Bi⁸⁺ with a weaker or stronger exclusion principle

The bismuth ion Bi⁸⁺ has 75 electrons and a fixed nucleus, with H = Σᵢ(−½∇ᵢ² − 83/rᵢ) + W (continuum, nonrelativistic, atomic units), where W sums 1/rᵢⱼ over 2775 pairs. Suppose that the electrons were fermions with g spin states: g = 2 is the real case, and g = 75 has the same lowest energy as bosons. Bound the lowest energy E(g) for g = 1, 2, 4, 6, 8 and 75.

Bounds on energies and on their ratios are rounded outwards (lower ones down, upper ones up). Gaps and percentages come from the printed numbers.

Without W, shell n holds gn² particles at −3444.5/n²:

g | shell populations | Σ 1/(2n²) | E(g) ≥
1 | 1, 4, 9, 16, 25, 20 | 25/9 | −19137
2 | 2, 8, 18, 32, 15 | 43/10 | −29623
4 | 4, 16, 36, 19 | 211/32 | −45425
6 | 6, 24, 45 | 17/2 | −58557
8 | 8, 32, 35 | 179/18 | −68508
75 | 75 | 75/2 | −258338

Smearing the 75 electrons to Gaussians of width s lowers their repulsion, and their difference from a screening charge (charges q shaped like exp(−r²/a²)) has a positive Coulomb energy. Dropping that square gives Onsager's inequality W ≥ Σᵢu(rᵢ) − D, with u(r) = maxₛ[Σq erf(r/√(a² + s²))/r − 1/(√(2π)s)] and D = ΣΣqq′/√(π(a² + a′²)). That leaves independent electrons, whose lowest levels we add up. This holds for every g, with g(2l + 1) places in each level of −½∇² − 83/r + u.

For g = 1, (q, a) = (3.5, 0.039), (13.4, 0.14), (29.9, 0.41), (27.5, 1.1) gives D ≤ 4739.53 and, per electron, the lower bounds 1s −3163.57, 2s −619.68, 2p³ −610.99, 3s −189.72, 3p³ −184.53, 3d⁵ −174.34, 4s −65.16, 4p³ −62.22, 4d⁵ −56.47, 4f⁷ −48.16, 5s −22.82, 5p³ −21.25, 5d⁵ −18.22, 5f⁷ −13.91, 5g⁹ −8.58, 6s −8.41, 6p³ −7.67, 6d⁵ −6.29, 6f⁷ −4.47, 7s −3.82, 7p³ −3.52, so E(1) ≥ −8563.32 − 4739.53 ≥ −13303. Hartree–Fock for 1s 2s 2p³ 3s 3p³ 3d⁵ 4s 4p³ 4d⁵ 4f⁷ 5s 5p³ 5d⁵ 5f⁷ 5g⁹ 6s 6p³ 6d⁵ 6f⁷ 7s 7p³ gives E(1) ≤ −13138.

For g = 2, (q, a) = (3.6, 0.025), (14.3, 0.092), (32.7, 0.28), (24.2, 0.74) gives D ≤ 7589.89 (the unrounded sum of self-energies near 207, 887, 1524, 316 and cross terms near 609, 473, 133, 1790, 524, 1129) and, per electron, the lower bounds 1s² −3010.34, 2s² −517.39, 2p⁶ −500.48, 3s² −129.17, 3p⁶ −120.69, 3d¹⁰ −104.42, 4s² −33.51, 4p⁶ −29.67, 4d¹⁰ −22.45, 4f¹⁴ −12.53, 5s² −9.66, 5p⁶ −8.26, 5d⁷ −5.85, so E(2) ≥ −12839.81 − 7589.89 ≥ −20430. Hartree–Fock for [Xe] 4f¹⁴ 5d⁷ gives E(2) ≤ −20078.

For g = 4, (q, a) = (3.1, 0.015), (12.9, 0.052), (35.4, 0.17), (23, 0.5) gives D ≤ 11919.53 and, per electron, the lower bounds 1s⁴ −2789.17, 2s⁴ −394.29, 2p¹² −364.29, 3s⁴ −72.75, 3p¹² −61.20, 3d²⁰ −39.92, 4s⁴ −15.92, 4p¹² −12.54, 4d³ −7.25, so E(4) ≥ −19165.03 − 11919.53 ≥ −31085. Hartree–Fock for 1s⁴ 2s⁴ 2p¹² 3s⁴ 3p¹² 3d²⁰ 4s⁴ 4p¹² 4d³ gives E(4) ≤ −30423.

For g = 6, (q, a) = (4.6, 0.014), (18.9, 0.054), (26.1, 0.17), (25, 0.31) gives D ≤ 15513.25 and, per electron, the lower bounds 1s⁶ −2623.92, 2s⁶ −319.58, 2p¹⁸ −280.27, 3s⁶ −44.98, 3p¹⁸ −33.05, 3d²¹ −13.20, so E(6) ≥ −23847.84 − 15513.25 ≥ −39362. Hartree–Fock for 1s⁶ 2s⁶ 2p¹⁸ 3s⁶ 3p¹⁸ 3d²¹ gives E(6) ≤ −38433.

For g = 8, (q, a) = (3.9, 0.011), (6.3, 0.029), (26.7, 0.069), (37.1, 0.26) gives D ≤ 18233.44 and, per electron, the lower bounds 1s⁸ −2487.76, 2s⁸ −270.51, 2p²⁴ −223.61, 3s⁸ −38.00, 3p²⁴ −26.34, 4s³ −9.60, so E(8) ≥ −28397.76 − 18233.44 ≥ −46632. Hartree–Fock for 1s⁸ 2s⁸ 2p²⁴ 3s⁸ 3p²⁴ 4s³ gives E(8) ≤ −45473.

For g = 75, (q, a) = (3.4, 0.0061), (21, 0.013), (34.5, 0.024), (15.9, 0.045) gives D ≤ 98746.07 (the unrounded sum of self-energies near 756, 13533, 19785, 2241 and cross terms near 5610, 5345, 1343, 29951, 8044, 12137) and, per electron, the lower bounds 1s⁷⁵ −604.31, so E(75) ≥ −45323.25 − 98746.07 ≥ −144070. Hartree–Fock for 1s⁷⁵ gives E(75) ≤ −137500. By hand, 75 copies of exp(−ζr) with ζ = 83 − 5 × 74/16 = 59.875 give −75ζ²/2 ≤ −134438.

Each gap, split by evaluating the steps in the determinant, against its exchange and self-interaction energy X (uncertified):

g | gap | gap/upper bound's size | smearing loss | dropped square | the rest | X | gap/X
1 | 165 | 1.3% | 60 | 103 | 2 | 286 | 0.58
2 | 352 | 1.8% | 153 | 196 | 3 | 363 | 0.97
4 | 662 | 2.2% | 295 | 362 | 5 | 459 | 1.4
6 | 929 | 2.4% | 409 | 513 | 7 | 524 | 1.8
8 | 1159 | 2.5% | 503 | 648 | 8 | 573 | 2.0
75 | 6570 | 4.8% | 2511 | 4000 | 59 | 1313 | 5.0

Thomas–Fermi theory would make E proportional to g^(2/3), which ratios of the bounds can test.

g | (g/2)^(2/3) | E(g)/E(2), certified | that scaling is
1 | 0.630 | 0.643 to 0.663 | too small
4 | 1.587 | 1.489 to 1.549 | too large
6 | 2.080 | 1.881 to 1.961 | too large
8 | 2.520 | 2.225 to 2.323 | too large
75 | 11.204 | 6.730 to 7.176 | too large

So the exclusion principle costs Bi⁸⁺ between 117070 and 123992 hartree.